Lower bounds from spin-reflection positivity for an acyclic C₁₁H₁₃ radical in the Pariser–Parr–Pople model

The molecule is C₁₁H₁₃, with the SMILES [CH2]C(=C)C=CC=CC=CC=C. Its 11 carbons, numbered in that order, have one π orbital each, and the 10 bonds are 1–2–3, 4–5–…–11 and 2–4. The Hamiltonian is H = −t Σ hᵢⱼ + U Σ nᵢ↑nᵢ↓ + Σ Vᵢⱼ(nᵢ − 1)(nⱼ − 1), where hᵢⱼ = Σσ (c†ᵢσ cⱼσ + h.c.) hops along a bond. Here t = 2.4 eV and U = 11.13 eV. The geometry is idealized as flat, with bonds of 1.4 Å and 120° angles; 1–2–4–5, 2–4–5–6, 4–5–6–7, 5–6–7–8, 6–7–8–9, 7–8–9–10 and 8–9–10–11 are trans. The last sum has each pair of atoms once. At r Å apart, Vᵢⱼ is the Mataga–Nishimoto form U/(1 + Ur/14.4) rounded to 0.01 eV, which at the shortest distances gives 5.35 eV at 1.40 Å, 3.87 eV at 2.425 Å and 3.52 eV at 2.80 Å.

E(M) is the lowest energy of this finite lattice model with 11 π electrons and Sᶻ = M, that is, with total spin at least M. We certify these energies and the spin gap.

Bounds are rounded outwards (lower ones down, upper ones up), unless marked ≈. Differences and percentages come from the printed numbers.

Atoms 1, 3, 4, 6, 8 and 10 form one sublattice, against five in the other, and we start from half the difference, M = 1/2. Exchange particles and holes for the down spins, with a sign on one sublattice. A state becomes a 462×462 matrix W, indexed by the occupations a of six up electrons and b of six down holes. H acts as L(W) = TW + WT + D∘W, where T is the spinless hopping, ∘ multiplies entries, and D(a, b) = ½Σᵢⱼ Vᵢⱼ(aᵢ − bᵢ)(aⱼ − bⱼ) with Vᵢᵢ = 11.13 eV. Moving one electron from atom 1 to 2 costs D = 11.13 − 5.35 = 5.78 eV. The matrix V has no eigenvalue below 4.78 eV, so the cross term −a·Vb is minus a Gram matrix.

Replacing a Hermitian W by |W| can't raise that term and changes no other, so some lowest state has W₀ ⪰ 0 (Lieb). If W ≻ 0 and L(W) ⪰ eW, then E(1/2) tr(W₀W) = tr(W₀L(W)) ≥ e tr(W₀W). This matrix form of Barta's bound needs only 462×462 factorizations for 213,444 amplitudes. The Hückel levels are ±4.741, ±4.277, ±3.394, ±2.179, ±0.751 and 0 eV. W = 1 has L(W) = 2T, so the lowest six give e ≈ 2×(−15.342) = −30.684 eV. The best determinant found gives −16.25104 eV and a converged Lanczos vector −18.24992 eV. Errors below are measured from the latter, as shares of the correlation energy between the two, 1.99888 eV.

The matrix exp(−βT) is a projected spin-density-wave state, and multiplying its entries by exp(−gD), a Jastrow factor, keeps it positive (β and g are in 1/eV). With tr W² = 1 and δ = 10⁻⁷ added to the diagonal, the largest e and the Rayleigh quotient bracket E(1/2) (a dash is below −100):

β | g = 0 | g = 0.02 | g = 0.05 | g = 0.07 | g = 0.1
0.15 | [−22.1, −13.2] | [−22.7, −12.4] | [−23.6, −11.1] | [−24.2, −10.2] | [−25.0, −8.9]
0.3 | [−59, −16.6] | [−25.1, −16.5] | [−20.3, −16.0] | [−20.9, −15.4] | [−21.9, −14.2]
0.4 | [–, −16.7] | [−55, −17.1] | [−20.1, −17.1] | [−19.8, −16.8] | [−20.7, −16.0]
0.7 | [–, −15.7] | [–, −16.7] | [−38, −17.62] | [−24.3, −17.85] | [−20.6, −17.64]
1.5 | [–, −14.7] | [–, −15.9] | [−69, −17.1] | [−51, −17.63] | [−38, −17.79]
3 | [–, −14.3] | [–, −15.6] | [−92, −16.9] | [−68, −17.46] | [−49, −17.70]

The best lower bound here, at β = 0.4 and g = 0.07, errs by 78%, and the best upper bound, at β = 0.7 and g = 0.07, by 20%. Lanczos vectors grown from W = 1 needn't be positive, so δ is tuned for their lower bounds.

steps | least eigenvalue of W | δ | E(1/2) ≥ | error | E(1/2) ≤ | error
4 | −0.03 | 0.1 | −23.26 | 251% | −15.247 | 150%
8 | −0.008 | 0.1 | −20.88 | 132% | −17.811 | 22%
12 | −0.005 | 0.03 | −22.96 | 236% | −18.123 | 6.3%
16 | −0.005 | 0.1 | −24.94 | 335% | −18.220 | 1.5%
24 | −3×10⁻⁴ | 0.003 | −21.51 | 163% | −18.2487 | 0.061%
32 | −7×10⁻⁵ | 0.001 | −20.24 | 100% | −18.24987 | 0.0025%

After 116 Lanczos steps, W's eigenvalues begin 0.809, 0.328, 0.221, 0.203 and 0.172, and six of the 462 are below 10⁻⁷. With δ = 10⁻⁹ it proves −18.24993 ≤ E(1/2) ≤ −18.24992 eV, in 2.8 s. Other sectors go the same way.

M | size of W | free electrons | E(M) ≥ | E(M) ≤ | E(M) − E(M − 1)
1/2 | 462 | −30.684 | −18.2500 | −18.2499 | –
3/2 | 330 | −29.182 | −17.4007 | −17.4006 | [0.8492, 0.8494]
5/2 | 165 | −24.824 | −14.6403 | −14.6402 | [2.7603, 2.7605]
7/2 | 55 | −18.036 | −10.4542 | −10.4540 | [4.1860, 4.1863]
9/2 | 11 | −9.482 | −5.4671 | −5.4670 | [4.9869, 4.9872]
11/2 | 1 | 0.000 | 0.0000 | 0.0000 | [5.4670, 5.4671]

So the ground state is a doublet, and the lowest state of higher spin is 0.8492 to 0.8494 eV above it, against 1.502 eV for free electrons.